Which orbitals need the T2′ condition

Example 1: Ti(NO)F⁺ (quartet), in the valence orbitals of 6-31G

Ti(NO)F⁺, linear at the metal. Its nuclei are fixed at these points, in Å:
Ti 0 0 −0.425
N 0 0 1.315
O 0 0 2.485
F 0 0 −2.195
We keep 21 electrons in 18 localized ROHF/6-31G valence orbitals of the quartet, freeze 24 core electrons and leave out everything beyond the span of the intrinsic atomic orbitals (built on a minimal ANO-RCC basis, with no 4p shell on Ti). Filled in Hartree–Fock: 1 = σ(Ti–N), 2 = σ(Ti–F), 3 = σ(N–O), 4 = π(N–O), 5 = π′(N–O), 6 = sp(O), 7 = sp(F), 8 = px(F), 9 = py(F). Half filled: 10 = dδ(Ti), 11 = dxz(Ti) + p(N) − p(O), 12 = dyz(Ti) + p(N) − p(O). Empty: 13 = sd(Ti), 14 = dδ′(Ti), 15 = πy*(Ti–N), 16 = πx*(Ti–N), 17 = σ*(Ti–N), 18 = σ*(N–O).

H is the Hamiltonian in these orbitals, defined by its integrals rounded to doubles, and E₀ is its lowest quartet energy, in this finite basis and not the continuum. Energies are in millihartree, measured from the Hartree–Fock energy, rounded to −1076.74799 hartree. Hartree–Fock means the solution that our iterations reach, which need not be the lowest. Bounds are proved, rounding errors included, and other numbers are only computed. The bounds are rounded outwards, and the windows between them come from the printed numbers, as do percentages. A solve can stop short of its optimum, usually by under 0.1 millihartree, so two solves of the same program can differ slightly.

A lower bound L comes from a semidefinite program that writes H − L as a sum of squares, plus terms that vanish at this electron number and spin. The P, Q and G conditions supply the squares O†O in which O is a sum of terms a_p a_q (P), of terms a†_p a†_q (Q), or of terms a†_p a_q and a constant (G). The T2′ condition supplies (C + u)†(C + u) + (C + v)(C + v)†, whose three-body parts cancel. Here C is a sum of cubic terms a†_p a_q a_r, and u and v are sums of single annihilators. We take the state with S_z = S, and use the terms of T2′ that change S_z by ½. The dual program minimizes the energy over one- and two-electron density matrices that give the vanishing terms a zero mean and no allowed square a negative one. No real state need have these relaxed density matrices. A square's mean is a quadratic form in its coefficients, so each condition says that this form's matrix has no negative eigenvalue. To write it, we normal-order the terms with respect to Hartree–Fock, and count distinct products of spin-orbital operators as orthonormal.

An upper bound comes from a trial state, for which we try two or more choices of orbitals and starting point, suggested by a rough solve with T2′, and keep the most promising. Apart from the bound, we compute the state's second-order perturbation correction, from a random sample of its terms if there are too many to sum.

A selected-CI trial state of about 2 million determinants in localized orbitals gives E₀ ≤ −145.8, and second-order perturbation theory would lower its energy by less than 0.01. P, Q and G give E₀ ≥ −187.8, so the window between the bounds is 42.0 wide.

The whole T2′ matrix has rows for 18³ = 5832 index triples pqr. It gives E₀ ≥ −148.2, a window of 2.4. To see which orbitals it needs, we now allow only the triples with at least one index in a set A, and let u and v range over all orbitals. Each round tries adding each group of orbitals to A, and keeps the change that gains most. Where two tries are the same up to symmetry, we may solve just one. We stop once we have 94% of the whole matrix's gain or 70% of its triples, or when only one group is left. A group's change in occupation is the sum of |occupation − Hartree–Fock occupation| over its orbitals.
group | orbitals | change in occupation in the trial state | in the relaxed density matrices of P, Q and G
σ(Ti–N) | 1, 17 | 0.034 | 0.054
σ(Ti–F) | 2 | 0.009 | 0.019
σ(N–O) | 3, 18 | 0.054 | 0.063
π(N–O) | 4, 5 | 0.096 | 0.120
sp(O) | 6 | 0.006 | 0.011
sp(F) | 7 | 0.004 | 0.009
px(F) | 8 | 0.010 | 0.025
py(F) | 9 | 0.010 | 0.025
dδ(Ti) | 10 | 0.003 | 0.105
mixed(11) | 11 | 0.006 | 0.017
mixed(12) | 12 | 0.006 | 0.017
sd(Ti) | 13 | 0.004 | 0.057
dδ′(Ti) | 14 | 0.002 | 0.128
π(Ti–N) | 15, 16 | 0.129 | 0.150

Before trying a change, we find the lowest and the fifth-lowest eigenvalue of the enlarged T2′ matrix at the present relaxed density matrices, in thousandths. A negative eigenvalue is a violation, and any above −0.05 is shown as 0. We also find the excess pair energy: how much lower the relaxed density matrices put the mean of H's double excitations ij → ab, from occupied to empty orbitals, than the trial state does. It counts the excitations whose four indices would contain an allowed triple for the first time. We leave it out where it is negligible for every change, and altogether if the relaxed one-electron density matrix, with either none or all of the triples, is far from the trial state's.

Round 1, with A empty.
change | new triples | lowest eigenvalue | fifth | excess pair energy
σ(Ti–N) | 1736 | −17.4 | −9.1 | 12.5
σ(Ti–F) | 919 | −4.0 | −3.5 | 3.5
σ(N–O) | 1736 | −13.3 | −9.0 | 10.7
π(N–O) | 1736 | −10.8 | −7.8 | 9.5
sp(O) | 919 | −2.6 | −1.9 | 1.6
sp(F) | 919 | −2.3 | −1.4 | 0.9
px(F) | 919 | −6.1 | −3.4 | 2.9
py(F) | 919 | −6.1 | −3.4 | 2.9
dδ(Ti) | 919 | −20.7 | −2.6 | 0.8
mixed(11) | 919 | −17.3 | −7.5 | 5.3
mixed(12) | 919 | −17.3 | −7.5 | 5.3
sd(Ti) | 919 | −16.0 | −12.1 | 1.2
dδ′(Ti) | 919 | −18.7 | −1.7 | 0.4
π(Ti–N) | 1736 | −38.2 | −16.9 | 19.5
Gains (here and below, from the unrounded bounds), largest first: σ(N–O) 12.0, σ(Ti–N) 11.6, π(Ti–N) 10.3, π(N–O) 6.0, mixed(11) 2.8, mixed(12) 2.8, σ(Ti–F) 1.4, sp(O) 1.4, sd(Ti) 1.2, px(F) 0.97, py(F) 0.97, dδ(Ti) 0.61, sp(F) 0.43, dδ′(Ti) 0.43.
We add σ(N–O), which allows 18³ − 16³ = 1736 triples and gives E₀ ≥ −175.7, a window of 29.9.

Round 2, with A = {3, 18}.
change | new triples | lowest eigenvalue | fifth | excess pair energy
σ(Ti–N) | 1352 | −16.3 | −7.2 | 7.9
σ(Ti–F) | 721 | −3.2 | −2.8 | 2.8
π(N–O) | 1352 | −8.2 | −5.9 | 4.7
sp(O) | 721 | −2.2 | −1.9 | 0.1
sp(F) | 721 | −2.2 | −1.2 | 0.7
px(F) | 721 | −5.4 | −2.6 | 2.5
py(F) | 721 | −5.4 | −2.6 | 2.5
dδ(Ti) | 721 | −15.3 | −1.3 | 0.7
mixed(11) | 721 | −11.7 | −5.8 | 4.1
mixed(12) | 721 | −11.8 | −5.8 | 4.1
sd(Ti) | 721 | −17.5 | −12.3 | 0.8
dδ′(Ti) | 721 | −12.3 | −1.0 | 0.4
π(Ti–N) | 1352 | −37.8 | −14.9 | 13.2
Gains, largest first: σ(Ti–N) 12.3, π(Ti–N) 12.2, π(N–O) 6.5, mixed(11) 4.5, mixed(12) 4.5, sp(O) 2.5, sd(Ti) 2.0, σ(Ti–F) 1.9, px(F) 1.1, py(F) 1.1, sp(F) 0.94, dδ(Ti) 0.58, dδ′(Ti) 0.39.
We add σ(Ti–N), which allows 18³ − 14³ = 3088 triples and gives E₀ ≥ −163.5, a window of 17.7.

Round 3, with A = {1, 3, 17, 18}.
change | new triples | lowest eigenvalue | fifth | excess pair energy
σ(Ti–F) | 547 | −5.4 | −3.5 | 0.2
π(N–O) | 1016 | −7.3 | −4.6 | 3.0
sp(O) | 547 | −1.5 | −1.3 | 0.0
sp(F) | 547 | −2.7 | −2.0 | 0.1
px(F) | 547 | −4.1 | −2.7 | 1.3
py(F) | 547 | −4.1 | −2.7 | 1.3
dδ(Ti) | 547 | −9.2 | −3.3 | 0.4
mixed(11) | 547 | −8.5 | −4.8 | 3.1
mixed(12) | 547 | −8.5 | −4.8 | 3.1
sd(Ti) | 547 | −10.0 | −5.7 | 0.4
dδ′(Ti) | 547 | −7.5 | −2.3 | 0.3
π(Ti–N) | 1016 | −23.4 | −13.5 | 7.0
Gains, largest first: π(Ti–N) 8.6, π(N–O) 4.5, σ(Ti–F) 3.7, mixed(11) 3.1, mixed(12) 3.1, sd(Ti) 2.1, sp(F) 1.9, sp(O) 1.8, px(F) 1.5, py(F) 1.5, dδ(Ti) 0.86, dδ′(Ti) 0.58.
We add π(Ti–N), which allows 18³ − 12³ = 4104 triples and gives E₀ ≥ −154.9, a window of 9.1.

So 70% of the triples gain 32.9 of the possible 39.6, or 83%.

Example 2: TiO(NH₃)⁺ (doublet), in the valence orbitals of 6-31G

The definitions and methods carry over from above, with every symbol now referring to this example.

TiO(NH₃)⁺, bent to 120°. Its nuclei are fixed at these points, in Å:
Ti 0 −0.39 −0.309
O 0 0.685 −1.494
N 0 0.276 1.767
H4 0.946 0.393 2.13
H5 −0.473 1.172 1.88
H6 −0.473 −0.387 2.381
We keep 17 electrons in 17 localized ROHF/6-31G valence orbitals of the doublet, freeze 22 core electrons and leave out everything beyond the span of the intrinsic atomic orbitals (built on a minimal ANO-RCC basis, with no 4p shell on Ti). Filled in Hartree–Fock: 1 = σ(Ti–O), 2 = π(Ti–O), 3 = π′(Ti–O), 4 = sp(O), 5 = sp(N), 6 = σ(N–H4), 7 = σ(N–H5), 8 = σ(N–H6). Half filled: 9 = d(Ti). Empty: 10 = s(Ti), 11 = d′(Ti), 12 = σ*(Ti–O), 13 = π*(Ti–O), 14 = π*′(Ti–O), 15 = σ*(N–H4), 16 = σ*(N–H5), 17 = σ*(N–H6).

H is the Hamiltonian in these orbitals, defined by its integrals rounded to doubles, and E₀ is its lowest doublet energy, in this finite basis and not the continuum. Energies are in millihartree, measured from the Hartree–Fock energy, rounded to −979.17745 hartree.

A selected-CI trial state of about 500,000 determinants in natural orbitals gives E₀ ≤ −190.2, and second-order perturbation theory would lower its energy by 0.11. P, Q and G give E₀ ≥ −219.7, so the window between the bounds is 29.5 wide.

The whole T2′ matrix has rows for 17³ = 4913 index triples pqr. It gives E₀ ≥ −192.0, a window of 1.8. To see which orbitals it needs, we now allow only the triples with at least one index in a set A, and let u and v range over all orbitals.
group | orbitals | change in occupation in the trial state | in the relaxed density matrices of P, Q and G
σ(Ti–O) | 1, 12 | 0.125 | 0.140
π(Ti–O) | 2, 13 | 0.134 | 0.160
π′(Ti–O) | 3, 14 | 0.119 | 0.144
sp(O) | 4 | 0.021 | 0.025
sp(N) | 5 | 0.008 | 0.023
σ(N–H4) | 6, 15 | 0.044 | 0.053
σ(N–H5) | 7, 16 | 0.043 | 0.053
σ(N–H6) | 8, 17 | 0.044 | 0.053
d(Ti) | 9 | 0.002 | 0.094
s(Ti) | 10 | 0.014 | 0.061
d′(Ti) | 11 | 0.006 | 0.069

Round 1, with A empty.
change | new triples | lowest eigenvalue | fifth | excess pair energy
σ(Ti–O) | 1538 | −28.9 | −7.6 | 9.7
π(Ti–O) | 1538 | −34.9 | −11.1 | 9.8
π′(Ti–O) | 1538 | −32.2 | −9.8 | 12.4
sp(O) | 817 | −1.9 | −1.3 | 2.9
sp(N) | 817 | −6.5 | −4.5 | 9.1
σ(N–H4) | 1538 | −12.5 | −9.4 | 8.4
σ(N–H5) | 1538 | −13.4 | −9.5 | 8.6
σ(N–H6) | 1538 | −12.5 | −9.6 | 8.6
d(Ti) | 817 | −4.9 | −2.9 | 0.9
s(Ti) | 817 | −5.8 | −2.6 | 2.5
d′(Ti) | 817 | −2.3 | −1.7 | 2.8
Gains (here and below, from the unrounded bounds), largest first: σ(N–H5) 8.0, σ(N–H4) 8.0, σ(N–H6) 8.0, π′(Ti–O) 7.4, σ(Ti–O) 7.3, π(Ti–O) 7.3, sp(N) 3.2, s(Ti) 1.0, sp(O) 0.73, d(Ti) 0.43, d′(Ti) 0.36.
We add σ(N–H5), which allows 17³ − 15³ = 1538 triples and gives E₀ ≥ −211.7, a window of 21.5.

Round 2, with A = {7, 16}.
change | new triples | lowest eigenvalue | fifth | excess pair energy
σ(Ti–O) | 1178 | −27.5 | −6.0 | 8.9
π(Ti–O) | 1178 | −33.5 | −9.7 | 9.3
π′(Ti–O) | 1178 | −30.7 | −8.4 | 10.8
sp(O) | 631 | −1.7 | −1.2 | 2.8
sp(N) | 631 | −5.0 | −3.2 | 4.0
σ(N–H4) | 1178 | −9.5 | −5.0 | 2.9
σ(N–H6) | 1178 | −9.6 | −5.3 | 3.1
d(Ti) | 631 | −4.6 | −2.6 | 0.9
s(Ti) | 631 | −5.7 | −2.5 | 2.0
d′(Ti) | 631 | −2.6 | −1.5 | 2.1
Gains, largest first: π′(Ti–O) 7.2, σ(Ti–O) 6.9, π(Ti–O) 6.8, σ(N–H4) 5.3, σ(N–H6) 5.3, sp(N) 3.8, s(Ti) 1.3, sp(O) 0.81, d′(Ti) 0.57, d(Ti) 0.56.
We add π′(Ti–O), which allows 17³ − 13³ = 2716 triples and gives E₀ ≥ −204.5, a window of 14.3.

Round 3, with A = {3, 7, 14, 16}.
change | new triples | lowest eigenvalue | fifth | excess pair energy
σ(Ti–O) | 866 | −6.8 | −3.6 | 3.5
π(Ti–O) | 866 | −10.2 | −6.4 | 3.9
sp(O) | 469 | −1.3 | −1.0 | 1.0
sp(N) | 469 | −4.1 | −2.5 | 1.9
σ(N–H4) | 866 | −7.4 | −4.1 | 2.3
σ(N–H6) | 866 | −7.3 | −4.2 | 2.4
d(Ti) | 469 | −7.1 | −3.6 | 0.2
s(Ti) | 469 | −3.0 | −2.0 | 1.1
d′(Ti) | 469 | −5.1 | −2.7 | 0.9
Gains, largest first: σ(N–H6) 4.7, σ(N–H4) 4.7, σ(Ti–O) 3.6, π(Ti–O) 3.6, sp(N) 3.6, d′(Ti) 1.6, d(Ti) 1.5, s(Ti) 1.4, sp(O) 1.0.
We add σ(N–H6), which allows 17³ − 11³ = 3582 triples and gives E₀ ≥ −199.8, a window of 9.6.

So 73% of the triples gain 19.9 of the possible 27.7, or 72%.

Example 3: HC≡C···H···NO with H1 1.45 Å from C2 and 1.18 Å from N (doublet), in the valence orbitals of 6-31G

The definitions and methods carry over from above, with every symbol now referring to this example.

The reacting complex HC≡C···H···NO, with H1 1.45 Å from C2 and 1.18 Å from N, in a straight line. Its nuclei are fixed at these points, in Å:
H1 0.338 0.191 0
C2 0.127 −1.244 0
C3 −0.046 −2.425 0
H4 −0.199 −3.464 0
N 0.509 1.358 0
O −0.523 1.972 0
We keep 21 electrons in 18 localized ROHF/6-31G valence orbitals of the doublet, freeze 8 core electrons and leave out everything beyond the span of the intrinsic atomic orbitals (built on a minimal ANO-RCC basis). Filled in Hartree–Fock: 1 = σ(H1–C2), 2 = σ(C2–C3), 3 = πz(C2–C3), 4 = π(C2–C3), 5 = σ(C3–H4), 6 = s(N), 7 = σ(N–O), 8 = π(N–O), 9 = πz(N–O), 10 = sp(O). Half filled: 11 = sp(C2) + p(N) − p(O). Empty: 12 = σ*(C2–H1–N), 13 = σ*(C2–C3), 14 = πz*(C2–C3), 15 = π*(C2–C3), 16 = σ*(C3–H4), 17 = πz*(N–O), 18 = σ*(N–O).

H is the Hamiltonian in these orbitals, defined by its integrals rounded to doubles, and E₀ is its lowest doublet energy, in this finite basis and not the continuum. Energies are in millihartree, measured from the Hartree–Fock energy, rounded to −205.83583 hartree.

A selected-CI trial state of about 1 million determinants in localized orbitals gives E₀ ≤ −299.8, and second-order perturbation theory would lower its energy by 0.11. P, Q and G give E₀ ≥ −378.8, so the window between the bounds is 79.0 wide.

The whole T2′ matrix has rows for 18³ = 5832 index triples pqr. It gives E₀ ≥ −303.7, a window of 3.9. To see which orbitals it needs, we now allow only the triples with at least two indices in a set A, and let u and v range over all orbitals. Each round tries adding each group of orbitals to A, and also loosening the rule so that a triple needs one index fewer in A, and keeps the change that gains most per new triple.
group | orbitals | change in occupation in the trial state | in the relaxed density matrices of P, Q and G
σ(H1–C2) | 1 | 0.036 | 0.066
σ(C2–C3) | 2, 13 | 0.032 | 0.045
π(C2–C3) | 3, 4, 14, 15 | 0.280 | 0.486
σ(C3–H4) | 5, 16 | 0.041 | 0.061
s(N) | 6 | 0.019 | 0.043
σ(N–O) | 7, 18 | 0.061 | 0.074
π(N–O) | 8, 9, 17 | 0.238 | 0.535
sp(O) | 10 | 0.006 | 0.010
mixed(11) | 11 | 0.036 | 0.025
σ(C2–H1–N) | 12 | 0.034 | 0.049

Round 1, with A empty.
change | new triples | lowest eigenvalue | fifth | excess pair energy
σ(H1–C2) | 52 | −0.5 | 0 | 5.9
σ(C2–C3) | 200 | −3.5 | −2.7 | 8.7
π(C2–C3) | 736 | −22.8 | −21.1 | 26.9
σ(C3–H4) | 200 | −6.8 | −5.6 | 7.4
s(N) | 52 | 0 | 0 | 3.7
σ(N–O) | 200 | −3.6 | −2.8 | 5.0
π(N–O) | 432 | −13.3 | −9.3 | −4.1
sp(O) | 52 | 0 | 0 | 0.4
mixed(11) | 52 | 0 | 0 | 0.7
σ(C2–H1–N) | 52 | −1.4 | 0 | 7.2
Gains (here and below, from the unrounded bounds), largest first: π(C2–C3) 15.9, σ(C3–H4) 2.4, π(N–O) 2.2, σ(N–O) 0.79, σ(C2–C3) 0.66, σ(C2–H1–N) 0.03, σ(H1–C2) 0.01, s(N) 0.01, sp(O) 0.01, mixed(11) 0.01.
We add π(C2–C3), which allows 4³ + 3·4²·14 = 736 triples and gives E₀ ≥ −363.0, a window of 63.2.

Round 2, with A = {3, 4, 14, 15}.
change | new triples | lowest eigenvalue | fifth | excess pair energy
σ(H1–C2) | 364 | −8.6 | −6.2 | 3.9
σ(C2–C3) | 776 | −6.3 | −5.0 | 4.6
σ(C3–H4) | 776 | −7.7 | −6.7 | 2.9
s(N) | 364 | −4.0 | −3.2 | 4.2
σ(N–O) | 776 | −6.1 | −4.9 | 5.4
π(N–O) | 1224 | −19.0 | −12.7 | −1.9
sp(O) | 364 | −0.8 | −0.6 | 0.4
mixed(11) | 364 | −8.0 | −5.5 | 0.8
σ(C2–H1–N) | 364 | −7.0 | −5.9 | 7.1
looser rule | 2352 | −23.0 | −17.6 | 1.0
Gains, largest first: looser rule 16.8, σ(C3–H4) 7.4, σ(C2–C3) 6.4, π(N–O) 5.2, σ(C2–H1–N) 2.5, σ(H1–C2) 2.3, σ(N–O) 1.8, mixed(11) 0.90, s(N) 0.73, sp(O) 0.09.
We add σ(C3–H4), which allows 6³ + 3·6²·12 = 1512 triples and gives E₀ ≥ −355.6, a window of 55.8.

Round 3, with A = {3–5, 14–16}.
change | new triples | lowest eigenvalue | fifth | excess pair energy
σ(H1–C2) | 448 | −7.9 | −6.1 | 3.9
σ(C2–C3) | 920 | −6.0 | −4.8 | 4.2
s(N) | 448 | −3.6 | −2.9 | 4.2
σ(N–O) | 920 | −5.7 | −4.5 | 5.4
π(N–O) | 1404 | −17.6 | −11.7 | −1.6
sp(O) | 448 | −0.9 | −0.6 | 0.4
mixed(11) | 448 | −7.0 | −5.5 | 0.8
σ(C2–H1–N) | 448 | −6.9 | −5.9 | 7.3
looser rule | 2592 | −20.2 | −16.1 | 1.2
Gains, largest first: looser rule 13.6, σ(C2–C3) 7.7, π(N–O) 5.6, σ(H1–C2) 4.2, σ(C2–H1–N) 3.7, mixed(11) 2.2, σ(N–O) 2.1, s(N) 1.0, sp(O) 0.15.
We add σ(H1–C2), which allows 7³ + 3·7²·11 = 1960 triples and gives E₀ ≥ −351.4, a window of 51.6.

Round 4, with A = {1, 3–5, 14–16}.
change | new triples | lowest eigenvalue | fifth | excess pair energy
σ(C2–C3) | 956 | −6.2 | −5.2 | 4.4
s(N) | 472 | −6.9 | −3.7 | 4.6
σ(N–O) | 956 | −7.9 | −5.6 | 5.5
π(N–O) | 1440 | −15.7 | −12.1 | −1.4
sp(O) | 472 | −1.3 | −1.1 | 0.5
mixed(11) | 472 | −8.7 | −4.9 | 1.1
σ(C2–H1–N) | 472 | −7.4 | −5.4 | 4.8
looser rule | 2541 | −14.9 | −13.0 | 2.0
Gains, largest first: looser rule 16.5, σ(C2–C3) 9.8, π(N–O) 8.7, σ(C2–H1–N) 5.2, mixed(11) 4.9, σ(N–O) 4.3, s(N) 3.5, sp(O) 0.42.
We add σ(C2–H1–N), which allows 8³ + 3·8²·10 = 2432 triples and gives E₀ ≥ −346.2, a window of 46.4.

Round 5, with A = {1, 3–5, 12, 14–16}.
change | new triples | lowest eigenvalue | fifth | excess pair energy
σ(C2–C3) | 968 | −5.6 | −4.5 | 3.6
s(N) | 484 | −6.0 | −4.6 | 4.5
σ(N–O) | 968 | −7.2 | −6.5 | 6.7
π(N–O) | 1440 | −15.4 | −12.0 | −1.5
sp(O) | 484 | −2.0 | −1.4 | 1.0
mixed(11) | 484 | −7.0 | −4.7 | 1.4
looser rule | 2400 | −14.1 | −11.8 | 4.4
Gains, largest first: looser rule 18.3, π(N–O) 11.5, σ(C2–C3) 9.4, mixed(11) 6.2, σ(N–O) 5.6, s(N) 4.5, sp(O) 0.87.
We add mixed(11), which allows 9³ + 3·9²·9 = 2916 triples and gives E₀ ≥ −340.0, a window of 40.2.

Round 6, with A = {1, 3–5, 11, 12, 14–16}.
change | new triples | lowest eigenvalue | fifth | excess pair energy
σ(C2–C3) | 956 | −4.7 | −3.8 | 3.1
s(N) | 484 | −6.8 | −5.6 | 4.3
σ(N–O) | 956 | −9.4 | −6.6 | 6.0
π(N–O) | 1404 | −16.2 | −13.5 | 0.1
sp(O) | 484 | −2.3 | −1.4 | 0.9
looser rule | 2187 | −13.6 | −10.3 | 3.4
Gains, largest first: looser rule 17.9, π(N–O) 15.1, σ(C2–C3) 9.3, σ(N–O) 7.4, s(N) 5.7, sp(O) 1.3.
We add s(N), which allows 10³ + 3·10²·8 = 3400 triples and gives E₀ ≥ −334.2, a window of 34.4.

Round 7, with A = {1, 3–6, 11, 12, 14–16}.
change | new triples | lowest eigenvalue | fifth | excess pair energy
σ(C2–C3) | 920 | −4.6 | −3.6 | 3.0
σ(N–O) | 920 | −7.7 | −5.5 | 4.6
π(N–O) | 1332 | −15.4 | −11.6 | −1.1
sp(O) | 472 | −2.2 | −1.4 | 0.9
looser rule | 1920 | −11.7 | −9.0 | 1.9
Gains, largest first: looser rule 17.6, π(N–O) 13.6, σ(C2–C3) 9.2, σ(N–O) 7.6, sp(O) 1.4.
We add π(N–O), which allows 13³ + 3·13²·5 = 4732 triples and gives E₀ ≥ −320.6, a window of 20.8.

So 81% of the triples gain 58.2 of the possible 75.1, or 77%.

Example 4: NO at 1.95 Å (doublet), in 6-31G

The definitions and methods carry over from above, with every symbol now referring to this example.

NO, with its nuclei 1.95 Å apart along z. We keep 11 electrons in 16 localized ROHF/6-31G orbitals of the doublet, and freeze 4 core electrons. Filled in Hartree–Fock: 1 = s(N), 2 = σ(N–O), 3 = s(O), 4 = px(O), 5 = py(O). Half filled: 6 = px(N). Empty: 7 = py(N), 8 = σ*(N–O). Outer (empty, and beyond the valence shells): 9–12 = s, px, py, pz on N; 13–16 = s, px, py, pz on O.

H is the Hamiltonian in these orbitals, defined by its integrals rounded to doubles, and E₀ is its lowest doublet energy, in this finite basis and not the continuum. Energies are in millihartree, measured from the Hartree–Fock energy, rounded to −128.93367 hartree.

A selected-CI trial state of about 500,000 determinants in localized orbitals gives E₀ ≤ −345.0, and second-order perturbation theory would lower its energy by 0.04. P, Q and G give E₀ ≥ −411.3, so the window between the bounds is 66.3 wide.

The whole T2′ matrix has rows for 16³ = 4096 index triples pqr. It gives E₀ ≥ −354.6, a window of 9.6. To see which orbitals it needs, we now allow only the triples with at least two indices in a set A, and let u and v range over all orbitals. Each round tries adding each group of orbitals to A, and keeps the change that gains most.
group | orbitals | change in occupation in the trial state | in the relaxed density matrices of P, Q and G
s(N) | 1 | 0.093 | 0.113
σ(N–O) | 2, 8 | 1.172 | 1.251
filled(O) | 3–5 | 0.972 | 1.046
px(N) | 6 | 0.089 | 0.035
py(N) | 7 | 1.008 | 0.947
outer s(N) | 9 | 0.012 | 0.016
outer p(N) | 10–12 | 0.019 | 0.030
outer s(O) | 13 | 0.010 | 0.015
outer p(O) | 14–16 | 0.031 | 0.044

Round 1, with A empty.
change | new triples | lowest eigenvalue | fifth
s(N) | 46 | 0 | 0
σ(N–O) | 176 | −13.4 | −12.4
filled(O) | 378 | −2.9 | −2.5
px(N) | 46 | 0 | 0
py(N) | 46 | 0 | 0
outer s(N) | 46 | 0 | 0
outer p(N) | 378 | 0 | 0
outer s(O) | 46 | 0 | 0
outer p(O) | 378 | −0.5 | 0
Gains (here and below, from the unrounded bounds), largest first: filled(O) 1.3, σ(N–O) 0.36, outer p(O) 0.01, s(N) 0.00, px(N) 0.00, py(N) 0.00, outer s(N) 0.00, outer p(N) 0.00, outer s(O) 0.00.
We add filled(O), which allows 3³ + 3·3²·13 = 378 triples and gives E₀ ≥ −410.0, a window of 65.0.

Round 2, with A = {3–5}.
change | new triples | lowest eigenvalue | fifth
s(N) | 262 | −5.1 | −2.5
σ(N–O) | 572 | −44.1 | −27.6
px(N) | 262 | −27.6 | −21.6
py(N) | 262 | −27.4 | −20.5
outer s(N) | 262 | −0.7 | −0.6
outer p(N) | 918 | −1.9 | −0.9
outer s(O) | 262 | −4.1 | −3.3
outer p(O) | 918 | −5.9 | −4.4
Gains, largest first: σ(N–O) 17.2, outer p(O) 8.0, outer s(O) 2.6, s(N) 2.0, py(N) 1.9, px(N) 1.8, outer p(N) 0.83, outer s(N) 0.36.
We add σ(N–O), which allows 5³ + 3·5²·11 = 950 triples and gives E₀ ≥ −392.8, a window of 47.8.

Round 3, with A = {2–5, 8}.
change | new triples | lowest eigenvalue | fifth
s(N) | 346 | −8.1 | −7.2
px(N) | 346 | −24.0 | −16.3
py(N) | 346 | −24.0 | −17.0
outer s(N) | 346 | −4.0 | −2.1
outer p(N) | 1098 | −6.8 | −5.5
outer s(O) | 346 | −4.4 | −2.7
outer p(O) | 1098 | −7.1 | −5.0
Gains, largest first: outer p(O) 9.2, outer p(N) 5.8, py(N) 5.7, px(N) 5.2, s(N) 5.0, outer s(O) 4.4, outer s(N) 1.8.
We add outer p(O), which allows 8³ + 3·8²·8 = 2048 triples and gives E₀ ≥ −383.6, a window of 38.6.

Round 4, with A = {2–5, 8, 14–16}.
change | new triples | lowest eigenvalue | fifth
s(N) | 382 | −8.1 | −6.7
px(N) | 382 | −21.2 | −13.3
py(N) | 382 | −20.6 | −13.7
outer s(N) | 382 | −3.4 | −1.7
outer p(N) | 1098 | −6.4 | −4.0
outer s(O) | 382 | −2.8 | −2.3
Gains, largest first: outer p(N) 6.5, s(N) 5.3, py(N) 5.3, px(N) 5.1, outer s(O) 3.0, outer s(N) 2.1.
We add outer p(N), which allows 11³ + 3·11²·5 = 3146 triples and gives E₀ ≥ −377.1, a window of 32.1.

So 77% of the triples gain 34.2 of the possible 56.7, or 60%.